Interstitial ordering on the pyrochlore lattice, with V₁, V₂, V₃ and W

The infinite pyrochlore lattice has sites (0,0,0), (1,1,0), (1,0,1), (0,1,1), repeated with periods (2,2,0), (2,0,2) and (0,2,2), with metric R² = x² + y² + z². Each site has an occupation n = 0 or 1, and H = Σ V nᵢnⱼ + Σ W nᵢnⱼnₖ, counting each pair once, with couplings labelled by symmetry class. The particles model guest atoms in the octahedral sites of a spinel framework, ignoring any lower symmetry of the host. W acts on every image of the straight row (0,0,0), (1,1,0), (2,2,0) (3 per site).

class | R² | example | pairs per site
1 | 2 | (0,0,0) to (1,1,0) | 3
2 | 6 | (0,0,0) to (2,−1,1) | 6
3 | 8 | (0,0,0) to (−2,2,0), no site at its midpoint | 3

Bound the least energy per site E₀ at each filling θ from 0 to 1, for (V₁, V₂, V₃, W) = (10, 7, −6, −5), (5, −3, 5, 2), (3, −1, 1, −1) and (8, 4, −7, 1).

With spatial averages θ = ⟨n⟩, P = ⟨nᵢnⱼ⟩ and T = ⟨nᵢnⱼnₖ⟩, the energy per site is E = 3V₁P₁ + 6V₂P₂ + 3V₃P₃ + 3WT. An inequality that holds in every state of a small cluster can be averaged over all the cluster's symmetry images. That makes it a linear constraint on these moments in any configuration, periodic or not. Below, a, b, c, … are the values on a cluster's sites, in order, and brackets give the classes of their pairs. Coexisting domains of two structures attain the chord between their points (θ, E). Kanamori's method proves a chord to be E₀ by writing E minus the chord as a sum of nonnegative terms.

For (10, 7, −6, −5), E = 30P₁ + 42P₂ − 18P₃ − 15T. A search of periodic cells suggests these structures, with moments (θ, P₁, P₂, P₃, T):
I: the empty lattice; (0, 0, 0, 0, 0); E = 0
II: particles only where x + y + z ≡ 0 mod 4 (4-site cell); (1/4, 0, 0, 1/4, 0); E = −9/2
III: particles only where y ≡ 0 mod 2 (4-site cell); (1/2, 1/6, 1/6, 1/2, 1/6); E = 1/2
IV: vacancies only where x − y − z ≡ 2 mod 4 (4-site cell); (3/4, 1/2, 1/2, 3/4, 1/2); E = 15
V: the full lattice; (1, 1, 1, 1, 1); E = 39

On the pair a (0,0,0), b (−2,2,0) [in class 3], L₁ = ⟨b(1−a)⟩ = θ − P₃ ≥ 0.
On the straight row a (0,0,0), b (1,1,0), c (2,2,0) [ab, bc in class 1; abc in T], ⟨ab(1−c) + bc(1−a)⟩ = 2P₁ − 2T, so L₂ = P₁ − T ≥ 0.
Chord I–II is exact, as E + 18θ = 18L₁ + 15L₂ + 15P₁ + 42P₂ ≥ 0.
On the tetrahedron a (−1,−1,0), b (0,0,0), c (1,0,1), d (0,1,1) [ab, bc, bd, cd in class 1; ac, ad in 2], the integer N = a+b+c+d has ⟨N⟩ = 4θ and ⟨N²⟩ = 4θ + 8P₁ + 4P₂, so (N−1)(N−2) ≥ 0 gives L₃ = 1 − 4θ + 4P₁ + 2P₂ ≥ 0.
On a (1,1,0), b (2,2,0), c (1,0,1), d (3,2,1), e (2,0,2) [ab, ac, bd, ce in 1; ad, ae, bc, de in 2; be, cd in 3], N = a−b−c+d+e has ⟨N⟩ = θ and ⟨N²⟩ = 5θ − 8P₁ + 8P₂ − 4P₃, so N(N−1) ≥ 0 gives L₄ = θ − 2P₁ + 2P₂ − P₃ ≥ 0.
Chord II–III is exact, as E − (20θ − 19/2) = (13/2)L₁ + 15L₂ + (19/2)L₃ + (23/2)L₄ ≥ 0.
On the sites of L₃, N = a+b+c+d has ⟨N⟩ = 4θ and ⟨N²⟩ = 4θ + 8P₁ + 4P₂, so (N−2)(N−3) ≥ 0 gives L₅ = 3 − 8θ + 4P₁ + 2P₂ ≥ 0.
Chord III–IV is exact, as E − (58θ − 57/2) = (13/2)L₁ + 15L₂ + (23/2)L₄ + (19/2)L₅ ≥ 0.
On (0,0,0), (2,−1,1) [in class 2], L₆ = ⟨(1−a)(1−b)⟩ = 1 − 2θ + P₂ ≥ 0.
On (0,0,0), (1,1,0) [in class 1], L₇ = ⟨(1−a)(1−b)⟩ = 1 − 2θ + P₁ ≥ 0.
Chord IV–V is exact, as E − (96θ − 57) = 18L₁ + 15L₂ + 42L₆ + 15L₇ ≥ 0.

So at chemical potential μ the ground state has θ = 1/4 for −18 < μ < 20, θ = 1/2 for 20 < μ < 58 and θ = 3/4 for 58 < μ < 96. A linear program at fixed θ also bounds E₀, starting from the range that the one-site moment leaves each term alone (Fréchet's inequalities). The table gives its bound at the θ of II, III and IV as larger clusters are admitted, and the worst gap there, relative to the 89/8 by which III beats a random arrangement with the same θ, which has E = 93/8.

θ | 1/4 | 1/2 | 3/4 | gap
each term alone (Fréchet) | −33/4 | −33/2 | 45/4 | 153%
plus L on ≤ 3 sites | −9/2 | −9 | 15 | 85%
plus L on ≤ 4 sites | −9/2 | −21/4 | 15 | 52%
plus L on ≤ 5 sites | −9/2 | 1/2 | 15 | 0

For (5, −3, 5, 2), E = 15P₁ − 18P₂ + 15P₃ + 6T. The candidates are:
I: θ = 0, E = 0
VI: particles only at (0,0,0), (3,2,1), (1,3,2), (2,1,3), with periods (4,0,0), (0,4,0), (0,0,4) (16-site cell); (1/4, 0, 1/8, 0, 0); E = −9/4
VII: particles only where 2x + y ≡ 0, 1 mod 4 (8-site cell); (1/2, 1/6, 1/3, 1/6, 0); E = −1
VIII: vacancies only at (0,0,0), (3,2,1), (1,3,2), (2,1,3), with periods (4,0,0), (0,4,0), (0,0,4) (16-site cell); (3/4, 1/2, 5/8, 1/2, 1/4); E = 21/4
V: θ = 1, E = 18

On (2,2,0), (0,1,1), (2,0,2) [ab, bc in 2; ac in 3], (a−b+c)(a−b+c−1) ≥ 0 gives L₈ = θ − 2P₂ + P₃ ≥ 0.
Chord I–VI is exact, as E + 9θ = 9L₈ + 15P₁ + 6P₃ + 6T ≥ 0.
On the regular tetrahedron a (0,0,0), b (1,1,0), c (1,0,1), d (0,1,1) [all pairs in class 1], N = a+b+c+d has ⟨N⟩ = 4θ and ⟨N²⟩ = 4θ + 12P₁, so (N−1)(N−2) ≥ 0 gives L₉ = 1 − 4θ + 6P₁ ≥ 0.
On a (2,2,0), b (1,0,1), c (0,1,1), d (3,2,1), e (2,3,1), f (2,0,2), g (0,2,2) [ad, ae, bc, bf, cg, de in 1; ab, ac, bg, cf, df, eg in 2; af, ag, bd, ce, fg in 3; be, cd, dg, ef in a further class 4, with R² = 10], N = b+c+d+e−a−f−g has ⟨N⟩ = θ and ⟨N²⟩ = 7θ − 4P₁ − 12P₂ + 10P₃, so N(N−1) ≥ 0 gives L₁₀ = 3θ − 2P₁ − 6P₂ + 5P₃ ≥ 0.
Chord VI–VII is exact, as E − (5θ − 7/2) = (7/2)L₉ + 3L₁₀ + 6T ≥ 0.
On the sites of L₉, N = a+b+c+d has ⟨N⟩ = 4θ and ⟨N²⟩ = 4θ + 12P₁, so (N−2)(N−3) ≥ 0 gives L₁₁ = 3 − 8θ + 6P₁ ≥ 0.
On a (0,0,0), b (1,1,0), c (2,2,0), d (1,0,1), e (0,1,1), f (2,0,2), g (0,2,2), add these lines, whose means follow the arrows:
  4(b + d + e) + a − 3(c + f + g) → 4θ
  bd + be + de − 2(ab + ad + ae) − 3(bc + df + eg) → −12P₁
  −3(bf + bg + cd + ce + dg + ef) → −18P₂
  6(cf + cg + fg) → 18P₃
  3(abc + adf + aeg) → 9T
Over 2⁷ states the least sum is −3, so L₁₂ = 3 + 4θ − 12P₁ − 18P₂ + 18P₃ + 9T ≥ 0.
Chord VII–VIII is exact, as E − (25θ − 27/2) = 3L₈ + (23/6)L₁₁ + (2/3)L₁₂ ≥ 0.
On the sites of L₂, L₁₃ = ⟨b(1−a)(1−c)⟩ = θ − 2P₁ + T ≥ 0.
Chord VIII–V is exact, as E − (51θ − 33) = 33L₇ + 3L₁₀ + 6L₁₃ ≥ 0.
So θ = 1/4 for −9 < μ < 5, θ = 1/2 for 5 < μ < 25 and θ = 3/4 for 25 < μ < 51.

For (3, −1, 1, −1), E = 9P₁ − 6P₂ + 3P₃ − 3T. The candidates are:
I: θ = 0, E = 0
VI: θ = 1/4, E = −3/4
VII: θ = 1/2, E = 0
V: θ = 1, E = 3

Chord I–VI is exact, as E + 3θ = 3L₂ + 3L₈ + 6P₁ ≥ 0.
On the sites of L₁₂, add:
  −a → −θ
  ab + ad + ae + bd + be + de → 6P₁
  −(bf + bg + cd + ce + dg + ef) → −6P₂
  cf + cg + fg → 3P₃
  −(abc + adf + aeg) → −3T
Over 2⁷ states the least sum is −1, so L₁₄ = 1 − θ + 6P₁ − 6P₂ + 3P₃ − 3T ≥ 0.
Chord VI–VII is exact, as E − (3θ − 3/2) = (1/2)L₉ + L₁₄ ≥ 0.
On the sites of L₁₂, add:
  −(b + d + e) − 3a → −6θ
  2(ab + ad + ae) + bd + be + de → 9P₁
  −(bf + bg + cd + ce + dg + ef) → −6P₂
  cf + cg + fg → 3P₃
  −(abc + adf + aeg) → −3T
Over 2⁷ states the least sum is −3, so L₁₅ = 1 − 2θ + 3P₁ − 2P₂ + P₃ − T ≥ 0.
Chord VII–V is exact, as E − (6θ − 3) = 3L₁₅ ≥ 0.
So θ = 1/4 for −3 < μ < 3 and θ = 1/2 for 3 < μ < 6.

For (8, 4, −7, 1), E = 24P₁ + 24P₂ − 21P₃ + 3T. The candidates are:
I: θ = 0, E = 0
II: θ = 1/4, E = −21/4
IX: particles only at (0,0,0), (1,1,0), (0,4,0), with periods (2,0,2), (0,2,2), (2,2,−4) (8-site cell); (3/8, 1/12, 1/12, 3/8, 1/24); E = −15/4
III: θ = 1/2, E = −2
X: vacancies only at (0,0,0), (1,1,0), (0,4,0), with periods (2,0,2), (0,2,2), (2,2,−4) (8-site cell); (5/8, 1/3, 1/3, 5/8, 1/4); E = 29/8
IV: θ = 3/4, E = 39/4
XI: vacancies only where x + y − z ≡ 2 mod 8 (8-site cell); (7/8, 3/4, 3/4, 7/8, 5/8); E = 39/2
V: θ = 1, E = 30

Chord I–II is exact, as E + 21θ = 21L₁ + 24P₁ + 24P₂ + 3T ≥ 0.
On a (2,1,−1), b (1,2,−1), c (0,0,0), d (1,1,0), e (2,2,0), f (1,0,1), g (0,1,1), k (3,2,1), l (2,0,2), add:
  −(e + f) − 2(a + b + c + g) − 4d → −14θ
  2(ad + bd + cd + dg) + ab + ae + cg + de + df + fg − (ek + fl) → 12P₁
  2bc + ac + ak + bg + dk + dl + ef + gl + kl → 10P₂
  −(el + fk) → −2P₃
  bf + ce − (bk + cl) → 0, in a further class 3′, with R² = 8
  2(bek + cfl) → 4T
Over 2⁹ states the least sum is −4, so L₁₆ = 2 − 7θ + 6P₁ + 5P₂ − P₃ + 2T ≥ 0.
Chord II–IX is exact, as E − (12θ − 33/4) = (33/2)L₁ + (21/4)L₃ + 3L₄ + (3/2)L₁₆ ≥ 0.
On a (2,1,−1), b (1,2,−1), c (0,0,0), d (1,1,0), e (2,2,0), f (1,0,1), g (0,1,1), add:
  −2(a + b + c + e + f + g) − 3d → −15θ
  ab + ad + ae + bd + be + cd + cf + cg + de + df + dg + fg → 12P₁
  ac + af + bc + bg + ef + eg → 6P₂
  adg + bdf + cde → 3T
Over 2⁷ states the least sum is −4, so L₁₇ = 4 − 15θ + 12P₁ + 6P₂ + 3T ≥ 0.
Chord IX–III is exact, as E − (14θ − 9) = 17L₁ + 5L₃ + 4L₄ + L₁₇ ≥ 0.
On a cluster of 9 sites, optimized weights (not listed), checked on all 2⁹ states, give L₁₈ = 20 − 51θ + 28P₁ + 11P₂ − 3P₃ + 3T ≥ 0.
Chord III–X is exact, as E − (45θ − 49/2) = 13L₁ + 5L₄ + (3/2)L₅ + L₁₈ ≥ 0.
On the sites of L₁₇, add:
  −4(a + b + c + e + f + g) − 6d → −30θ
  ab + ad + ae + bd + be + cd + cf + cg + de + df + dg + fg → 12P₁
  ac + af + bc + bg + ef + eg → 6P₂
  adg + bdf + cde → 3T
Over 2⁷ states the least sum is −12, so L₁₉ = 4 − 10θ + 4P₁ + 2P₂ + T ≥ 0.
Chord X–IV is exact, as E − (49θ − 27) = 17L₁ + 4L₄ + 5L₅ + 3L₁₉ ≥ 0.
On the sites of L₁₇, add:
  −2d − 4(a + b + c + e + f + g) → −26θ
  ab + ae + be + cf + cg + fg → 6P₁
  ac + af + bc + bg + ef + eg → 6P₂
  adg + bdf + cde → 3T
Over 2⁷ states the least sum is −12, so L₂₀ = 12 − 26θ + 6P₁ + 6P₂ + 3T ≥ 0.
Chord IV–XI is not proved: E − (78θ − 342/7) = 21L₁ + (132/7)L₆ + (138/7)L₇ + (3/7)L₁₃ + (6/7)L₂₀ ≥ 0 falls 3/28 short, at moments (6/7, 5/7, 5/7, 6/7, 4/7) for which no structure was found.
Chord XI–V is exact, as E − (84θ − 54) = 21L₁ + 24L₆ + 30L₇ + 3L₁₃ ≥ 0.
So θ = 1/4 for −21 < μ < 12, θ = 3/8 for 12 < μ < 14, θ = 1/2 for 14 < μ < 45 and θ = 5/8 for 45 < μ < 49. This leaves out the structures next to an unproved chord. At θ = 1/2 the linear program's bound, with Fréchet's inequalities always kept, drops from −2 to −15/4 without L₄. No other single L matters there.

The searches whose results were kept took 3 s.